Bounds on the magnetization curve of the mixed-spin (1/2, 1) Heisenberg antiferromagnet on the two-sublattice square-hexagon-dodecagon lattice, J = (1, 1, 1)

Spins 1/2 (A sites) and 1 (B sites) sit on the infinite square-hexagon-dodecagon lattice (4.6.12). Its 2D cell has twelve sites (A1 to A6, B1 to B6), and B5(0,1) is B5 shifted by (0,1) cells. Each cell's 18 bonds form three symmetry classes:
class 1, J₁ = 1: A1–B2, A2–B1, A3–B3, A4–B4, A5–B6, A6–B5 (making dimers)
class 2, J₂ = 1: A1–B1, A2–B2, A3–B5, A4–B6, A5–B4, A6–B3 (making dimers)
class 3, J₃ = 1: A1–B3, A2–B5(0,1), A3–B4, A4–B2, A5–B1(1,−1), A6–B6(−1,0) (making dimers)
H = Σ J Sᵢ·Sⱼ − h Σ Sᶻᵢ counts each bond once, with ħ = 1. Bound the ground-state energy per site e at every h ≥ 0, and the field h* at which all spins become polarized.

Decimal bounds and ranges are rounded outwards (lower ends down, upper ends up). Gaps come from the rounded bounds.

Let c₁, c₂, c₃ be the mean of ⟨S·S⟩ over each class, and m that of ⟨Sᶻ⟩, which by site letter is m = (1/2)m(A) + (1/2)m(B). Then e = (1/2)c₁ + (1/2)c₂ + (1/2)c₃ − hm. A piece with total spin T has Tᶻ ≤ T, so any rising line under its levels, plotted against T, is an operator inequality in Tᶻ. Averaged over the piece's symmetry copies, it holds for these means in any state. S₁, S₂, … are a piece's spins as listed, and a sum of spins shares its letter with its quantum number.

The bond A1–B2 has levels −1, 1/2 at T = 1/2, 3/2, so c₁ ≥ max[−1, (3/2)m(A) + (3/2)m(B) − 7/4].
The bond A1–B1 likewise gives c₂ ≥ max[−1, (3/2)m(A) + (3/2)m(B) − 7/4].
The bond A1–B3 likewise gives c₃ ≥ max[−1, (3/2)m(A) + (3/2)m(B) − 7/4].
(a) On the three-arm star {A1, B1, B2, B3}, K = S₂+S₃+S₄ and T = S₁+K give S₁·K = (1/2)T(T+1) − (1/2)K(K+1) − 3/8. Its lowest level for each T is −1, −3/2, −2, 3/2 at T = 1/2, 3/2, 5/2, 7/2, and Tᶻ averages to m(A) + 3m(B). So
  c₁ + c₂ + c₃ ≥ max[−2, (7/2)m(A) + (21/2)m(B) − 43/4].
(b) On the square {A1, A2, B1, B2} (opposite corners first), K = S₁+S₂, L = S₃+S₄ and T = K+L give K·L = (1/2)T(T+1) − (1/2)L(L+1) − (1/2)K(K+1). Its lowest level for each T is −2, −3, −1, 2 at T = 0, 1, 2, 3, and Tᶻ averages to 2m(A) + 2m(B). So
  2c₁ + 2c₂ ≥ max[−3, 4m(A) + 4m(B) − 5, 6m(A) + 6m(B) − 7].

Minimizing e under these, with c₁ ≤ 1/2, c₂ ≤ 1/2, c₃ ≤ 1/2, |m(A)| ≤ 1/2 and |m(B)| ≤ 1, gives a broken line:
h | optimal c₁, c₂, c₃ | optimal m(A), m(B) | e ≥
0 to 7/2 | −3/7, −11/14, −11/14 | −2/7, 13/14 | −1 − (9/28)h
7/2 to 9/2 | −1/4, −1/4, −1/4 | 1/14, 13/14 | −3/8 − (1/2)h
above 9/2 | 1/2, 1/2, 1/2 | 1/2, 1 | 3/4 − (3/4)h
As e is concave in h, and its slope is at least −3/4, only the corners need proof, each by a positive combination of the inequalities:
  h = 0: e = (1/2)(c₁ + c₂ + c₃) ≥ −1
  h = 7/2: e = (1/4)(2c₃ − 3m(A) − 3m(B)) + (1/2)(c₁ + c₂ − 2m(A) − 2m(B)) ≥ −7/8 − 5/4 = −17/8
  h = 9/2: e = (1/4)(2c₁ − 3m(A) − 3m(B)) + (1/4)(2c₂ − 3m(A) − 3m(B)) + (1/4)(2c₃ − 3m(A) − 3m(B)) ≥ −7/8 − 7/8 − 7/8 = −21/8

Trial states give upper bounds. In the cone state the spins have azimuth 0° at A1, 0° at A2, 0° at A3, 0° at A4, 0° at A5, 0° at A6, 180° at B1, 180° at B2, 180° at B3, 180° at B4, 180° at B5, 180° at B6 in every cell, and one polar angle θ. So e ≤ −(3/4) sin²θ + (3/4) cos²θ − (3/4)h cos θ, which is least at cos θ = (1/4)h, up to 1.
State 1 has all spins up: c₁ = 1/2, c₂ = 1/2, c₃ = 1/2 and m = 3/4, so e ≤ 3/4 − (3/4)h.

The pieces are added one at a time below. Gaps are relative to 0.750, the size of the trial energy at h = 0. The last column is what the inequalities allow once e is at most the trial energy, before that is rounded.
h | e ≥ from bonds | with (a) | with (b) | e ≤ | gap | m over its saturated value
0 | −1.500 | −1.000 | −1.000 | −0.750 (cone) | 33% | ≤ 0.53
1 | −1.750 | −1.362 | −1.322 | −0.843 (cone) | 64% | ≤ 0.68
2 | −2.000 | −1.723 | −1.643 | −1.125 (cone) | 69% | 0.08 to 0.80
3 | −2.250 | −2.084 | −1.965 | −1.593 (cone) | 50% | 0.26 to 0.92
4 | −2.500 | −2.445 | −2.375 | −2.250 (state 1) | 17% | 0.41 to 1.00

Above h = 9/2 the lower bound equals the polarized state's energy, so h* ≤ 9/2 = 4.5. The cone is lower than that state up to h = 4. Small tilts εu, with u = 2, 2, 2, 2, 2, 2, −1, −1, −1, −1, −1, −1 on A1, A2, A3, A4, A5, A6, B1, B2, B3, B4, B5, B6, do better. As Σ(uᵢ − uⱼ)² is 54, 54 and 54 by class, they change a cell's energy by ε²/2 times hΣSᵢuᵢ² − ΣJSᵢSⱼ(uᵢ − uⱼ)² = 18h − 81, which is negative for h < 9/2. So h* = 9/2 exactly.